From DQG towards DQG+T1+T2, one inequality at a time: H₂AsNH, (7e, 5o)

The model geometry is C1, with these bond lengths in Å: As–N 1.82; N–H1 1.03; As–H2 1.52; As–H3 1.53. Angles: H2–As–N 97°, H3–As–N 102°, H1–N–As 109°. Dihedrals: H2–As–N–H1 149°, H3–As–N–H1 52°. H is the Coulomb Hamiltonian of 7 electrons in the 5 natural orbitals of a doublet CASSCF/cc-pVDZ solution, with 18 inner orbitals kept full. This finite model is defined by its integrals in double precision, and its lower bounds say nothing about the continuum.

Orbitals (main atomic weights):
1: on N; N 2s 74%, N 2p 18%
2: on As; As 4p 63%, As 4s 21%
3: σ(As–N); N 2p 58%, As 4p 34%
4: N 2p
5: σ*(As–N); As 4p 49%, N 2p 27%

The determinant Φ with occupations |22210⟩ and unpaired spins up lies at −2290.3003 hartree. E is H's lowest doublet eigenvalue, in millihartree (mEh) from there, and −E will be called the correlation energy. Starting from the DQG lower bound, how much does each short violated inequality of type T1 or T2 buy?

Energy bounds are rounded outwards (lower ones down, upper ones up). The gaps and percentages that follow come from the printed numbers, and are rounded up where marked ≤.

⟨H⟩ is linear in the one- and two-electron density matrices (the moments), so its minimum under conditions that every state obeys is a lower bound, here certified in interval arithmetic. The minimizing moments are called the optimum. With annihilators a, occupations n = a†a and their total N, ⟨B†B⟩ ≥ 0 for any linear combination B of monomials aa (D), a†a† (Q) or a†a (G). For aaa (T1) or a†aa (T2), the three-electron terms cancel in ⟨B†B + BB†⟩ ≥ 0. With S_z = S = 1/2, the sum rules are ⟨X(N↑ − 4)⟩ = ⟨X(N↓ − 3)⟩ = ⟨XS₊⟩ = 0 for X = 1 or a†a.

Full CI (40 doublet functions) gives a state Ψ with the leading weights |22210⟩ 0.980, |22012⟩ 0.012, |21121⟩ 0.0042, |22111⟩ 0.0017, |12211⟩ 0.00045, |02212⟩ 0.00022 and occupations 1.999, 1.995, 1.969, 1.005, 0.032. Ψ proves E ≤ −24.2763 and is numerically exact, so a lower bound's gap to that is its own slack. DQG gives E ≥ −24.481, a gap of 0.84% of the correlation energy, and DQG+T1+T2 gives E ≥ −24.2764 (≤ 0.00042%, in 2.9 s). Each step below finds a few monomials that expose a violation in the last optimum, imposes the condition on all their combinations (a small block of its matrix), and minimizes again. Progress is given as a share of the way from DQG to DQG+T1+T2. Moments are uncertified, and those of the DQG optimum include the occupations 1.999, 1.994, 1.968, 1.005, 0.033.

Step 1. The optimum violates T2 on orbitals 1 [on N] and 4 [N 2p]. For B = a†₁↑a₄↓a₁↓ (braces are anticommutators), {B†, B} = (1−n₁↑)n₁↓n₄↓ + n₁↑(1−n₁↓)(1−n₄↓) = n₁↑ − n₁↑n₁↓ − n₁↑n₄↓ + n₁↓n₄↓ has the mean 0.00013 in Ψ, but −0.00007 in that optimum. Then E ≥ −24.478, up by 0.003, and 1.5% of the way.

Step 2. The optimum violates T2 on orbitals 1 [on N], 4 [N 2p] and 5 [σ*(As–N)]. Take B₁ = a†₁↑a₅↓a₄↓ and B₂ = a†₁↑a₄↓a₁↓.
rounded mean of | Ψ | after step 1
{B₁†, B₁} = (1−n₁↑)n₄↓n₅↓ + n₁↑(1−n₄↓)(1−n₅↓) = n₁↑ − n₁↑n₄↓ − n₁↑n₅↓ + n₄↓n₅↓ | 0.98073 | 0.98041
{B₂†, B₂} = (1−n₁↑)n₁↓n₄↓ + n₁↑(1−n₁↓)(1−n₄↓) | 0.00013 | 0.00000
{B₁†, B₂} = −[(1−n₁↑)n₄↓ − n₁↑(1−n₄↓)]a†₅↓a₁↓ = (n₁↑ − n₄↓)a†₅↓a₁↓ | −0.00856 | −0.00980
In the last column B₂ has a mean square of about zero, which by Cauchy–Schwarz leaves no room for such a cross term. For B = B₁ + 62B₂, ⟨B†B + BB†⟩ = 0.98041 + 3844×0.00000 − 124×0.00980 = −0.23479, against 0.41901 in Ψ. Then E ≥ −24.468, up by 0.010, and 6.4% of the way.

Step 3. The optimum violates T2 on orbitals 2 [on As], 3 [σ(As–N)], 4 [N 2p] and 5 [σ*(As–N)]. Take B₁ = a†₅↑a₄↓a₃↓, B₂ = a†₃↑a₅↓a₂↓ and B₃ = a†₃↑a₄↓a₃↓, with {B₁†, B₂} = 0.
rounded mean of | Ψ | after step 2
{B₁†, B₁} = n₃↓n₄↓(1−n₅↑) + (1−n₃↓)(1−n₄↓)n₅↑ = n₅↑ + n₃↓n₄↓ − n₃↓n₅↑ − n₄↓n₅↑ | 0.01231 | 0.01240
{B₂†, B₂} = n₂↓(1−n₃↑)n₅↓ + (1−n₂↓)n₃↑(1−n₅↓) | 0.01231 | 0.01239
{B₃†, B₃} = (1−n₃↑)n₃↓n₄↓ + n₃↑(1−n₃↓)(1−n₄↓) | 0.00267 | 0.00271
{B₁†, B₃} = −[n₃↓n₄↓ − (1−n₃↓)(1−n₄↓)]a†₃↑a₅↑ = (1 − n₃↓ − n₄↓)a†₃↑a₅↑ | −0.00185 | −0.00219
{B₂†, B₃} = [(1−n₃↑) + n₃↑]a†₂↓a†₅↓a₄↓a₃↓ = a†₂↓a†₅↓a₄↓a₃↓ | −0.00537 | −0.00554
For B = B₁ + 2B₂ + 5B₃, the last column gives ⟨B†B + BB†⟩ = 0.01240 + 4×0.01239 + 25×0.00271 − 10×0.00219 − 20×0.00554 = −0.00299, against 0.00240 in Ψ. Then E ≥ −24.460, up by 0.008, and 10% of the way.

Step 4. The optimum violates T2 on orbitals 2 [on As], 3 [σ(As–N)], 4 [N 2p] and 5 [σ*(As–N)]. Take B₁ = a†₄↑a₅↓a₂↓ and B₂ = a†₄↑a₅↓a₃↓.
rounded mean of | Ψ | after step 3
{B₁†, B₁} = n₂↓(1−n₄↑)n₅↓ + (1−n₂↓)n₄↑(1−n₅↓) = n₄↑ − n₂↓n₄↑ + n₂↓n₅↓ − n₄↑n₅↓ | 0.00245 | 0.00270
{B₂†, B₂} = n₃↓(1−n₄↑)n₅↓ + (1−n₃↓)n₄↑(1−n₅↓) | 0.00023 | 0.00016
{B₁†, B₂} = [(1−n₄↑)n₅↓ − n₄↑(1−n₅↓)]a†₂↓a₃↓ = −(n₄↑ − n₅↓)a†₂↓a₃↓ | 0.00072 | 0.00078
In the last column the cross term's size exceeds the Cauchy–Schwarz limit √(0.00270×0.00016) = 0.00066. For B = B₁ − 3B₂, ⟨B†B + BB†⟩ = 0.00270 + 9×0.00016 − 6×0.00078 = −0.00054, against 0.00020 in Ψ. Then E ≥ −24.457, up by 0.003, and 12% of the way.

Step 5. The optimum violates T2 on orbitals 2 [on As], 3 [σ(As–N)] and 5 [σ*(As–N)]. Take B₁ = a†₅↑a₃↓a₂↓, B₂ = a†₃↑a₅↓a₂↓ and B₃ = a†₃↑a₃↓a₂↓.
rounded mean of | Ψ | after step 4
{B₁†, B₁} = n₂↓n₃↓(1−n₅↑) + (1−n₂↓)(1−n₃↓)n₅↑ = n₅↑ + n₂↓n₃↓ − n₂↓n₅↑ − n₃↓n₅↑ | 0.98060 | 0.98017
{B₂†, B₂} = n₂↓(1−n₃↑)n₅↓ + (1−n₂↓)n₃↑(1−n₅↓) | 0.01231 | 0.01239
{B₃†, B₃} = n₂↓(1−n₃↑)n₃↓ + (1−n₂↓)n₃↑(1−n₃↓) | 0.00218 | 0.00233
{B₁†, B₂} = −[n₂↓ + (1−n₂↓)]a†₃↑a†₃↓a₅↓a₅↑ = −a†₃↑a†₃↓a₅↓a₅↑ | 0.10945 | 0.11017
{B₁†, B₃} = −[n₂↓n₃↓ − (1−n₂↓)(1−n₃↓)]a†₃↑a₅↑ = (1 − n₂↓ − n₃↓)a†₃↑a₅↑ | 0.01759 | 0.01712
{B₂†, B₃} = [n₂↓(1−n₃↑) − (1−n₂↓)n₃↑]a†₅↓a₃↓ = (n₂↓ − n₃↑)a†₅↓a₃↓ | 0.00183 | 0.00149
For B = B₁ − 9B₂ − 2B₃, the last column gives ⟨B†B + BB†⟩ = 0.98017 + 81×0.01239 + 4×0.00233 − 18×0.11017 − 4×0.01712 + 36×0.00149 = −0.00482, against 0.01185 in Ψ. Then E ≥ −24.455, up by 0.002, and 13% of the way.

Step 6. The optimum violates T2 on orbitals 2 [on As], 3 [σ(As–N)], 4 [N 2p] and 5 [σ*(As–N)]. Take B₁ = a†₃↑a₅↓a₄↓, B₂ = a†₅↑a₅↓a₂↓ and B₃ = a†₃↑a₃↓a₂↓.
rounded mean of | Ψ | after step 5
{B₁†, B₁} = (1−n₃↑)n₄↓n₅↓ + n₃↑(1−n₄↓)(1−n₅↓) = n₃↑ − n₃↑n₄↓ − n₃↑n₅↓ + n₄↓n₅↓ | 0.98060 | 0.98027
{B₂†, B₂} = n₂↓(1−n₅↑)n₅↓ + (1−n₂↓)n₅↑(1−n₅↓) | 0.00277 | 0.00289
{B₃†, B₃} = n₂↓(1−n₃↑)n₃↓ + (1−n₂↓)n₃↑(1−n₃↓) | 0.00218 | 0.00232
{B₁†, B₂} = −[n₅↓ + (1−n₅↓)]a†₄↓a†₅↑a₃↑a₂↓ = −a†₄↓a†₅↑a₃↑a₂↓ | 0.04807 | 0.05002
{B₁†, B₃} = [(1−n₃↑) + n₃↑]a†₄↓a†₅↓a₃↓a₂↓ = a†₄↓a†₅↓a₃↓a₂↓ | −0.04274 | −0.04505
{B₂†, B₃} = [n₂↓ + (1−n₂↓)]a†₃↑a†₅↓a₅↑a₃↓ = a†₃↑a†₅↓a₅↑a₃↓ | −0.00182 | −0.00193
For B = B₁ − 10B₂ + 11B₃, the last column gives ⟨B†B + BB†⟩ = 0.98027 + 100×0.00289 + 121×0.00232 − 20×0.05002 − 22×0.04505 + 220×0.00193 = −0.01691, against 0.02010 in Ψ. Then E ≥ −24.447, up by 0.008, and 17% of the way.

Step 7. The optimum violates T2 on orbitals 2 [on As] and 4 [N 2p]. For B = a†₂↑a₄↓a₂↓, {B†, B} = (1−n₂↑)n₂↓n₄↓ + n₂↑(1−n₂↓)(1−n₄↓) = n₂↑ − n₂↑n₂↓ − n₂↑n₄↓ + n₂↓n₄↓ has the mean 0.00005 in Ψ, but −0.00004 in that optimum. Then E ≥ −24.446, up by 0.001, and 17% of the way.

Step 8. The optimum violates T2 on orbitals 2 [on As], 3 [σ(As–N)], 4 [N 2p] and 5 [σ*(As–N)]. Take B₁ = a†₃↑a₅↓a₄↓, B₂ = a†₅↑a₃↓a₂↓, B₃ = a†₃↑a₅↓a₂↓ and B₄ = a†₃↑a₃↓a₂↓, with {B₁†, B₂} = 0.
rounded mean of | Ψ | after step 7
{B₁†, B₁} = (1−n₃↑)n₄↓n₅↓ + n₃↑(1−n₄↓)(1−n₅↓) = n₃↑ − n₃↑n₄↓ − n₃↑n₅↓ + n₄↓n₅↓ | 0.98060 | 0.98035
{B₂†, B₂} = n₂↓n₃↓(1−n₅↑) + (1−n₂↓)(1−n₃↓)n₅↑ | 0.98060 | 0.98029
{B₃†, B₃} = n₂↓(1−n₃↑)n₅↓ + (1−n₂↓)n₃↑(1−n₅↓) | 0.01231 | 0.01240
{B₄†, B₄} = n₂↓(1−n₃↑)n₃↓ + (1−n₂↓)n₃↑(1−n₃↓) | 0.00218 | 0.00233
{B₁†, B₃} = [(1−n₃↑)n₅↓ − n₃↑(1−n₅↓)]a†₄↓a₂↓ = −(n₃↑ − n₅↓)a†₄↓a₂↓ | 0.00255 | 0.00236
{B₁†, B₄} = [(1−n₃↑) + n₃↑]a†₄↓a†₅↓a₃↓a₂↓ = a†₄↓a†₅↓a₃↓a₂↓ | −0.04274 | −0.04451
{B₂†, B₃} = −[n₂↓ + (1−n₂↓)]a†₃↑a†₃↓a₅↓a₅↑ = −a†₃↑a†₃↓a₅↓a₅↑ | 0.10945 | 0.10997
{B₂†, B₄} = −[n₂↓n₃↓ − (1−n₂↓)(1−n₃↓)]a†₃↑a₅↑ = (1 − n₂↓ − n₃↓)a†₃↑a₅↑ | 0.01759 | 0.01796
{B₃†, B₄} = [n₂↓(1−n₃↑) − (1−n₂↓)n₃↑]a†₅↓a₃↓ = (n₂↓ − n₃↑)a†₅↓a₃↓ | 0.00183 | 0.00166
For B = B₁ − 2B₂ + 15B₃ + 18B₄, the last column gives ⟨B†B + BB†⟩ = 0.98035 + 4×0.98029 + 225×0.01240 + 324×0.00233 + 30×0.00236 − 36×0.04451 − 60×0.10997 − 72×0.01796 + 540×0.00166 = −0.08005, against 0.07165 in Ψ. Then E ≥ −24.416, up by 0.030, and 32% of the way.

Some later steps, taken in the same way:
step | type | the block's lowest eigenvalue | E ≥ | of the way | gap over −E
10 | T2 | −0.000072 | −24.398 | 41% | 0.50%
15 | T2 | −0.000034 | −24.362 | 58% | 0.35%
20 | T2 | −0.000040 | −24.348 | 65% | 0.30%
30 | T2 | −0.000008 | −24.342 | 68% | 0.27%

At step 10, withdrawing the block of step 1, 2, 3, 4, 5, 6, 7 or 8 would cost under 0.001, under 0.001, 0.002, 0.008, under 0.001, 0.013, under 0.001 or 0.044 mEh. After step 30 the search finds nothing more to add. After step 30, the whole matrices still have an eigenvalue of −0.00017 in T1 and −0.00025 in T2.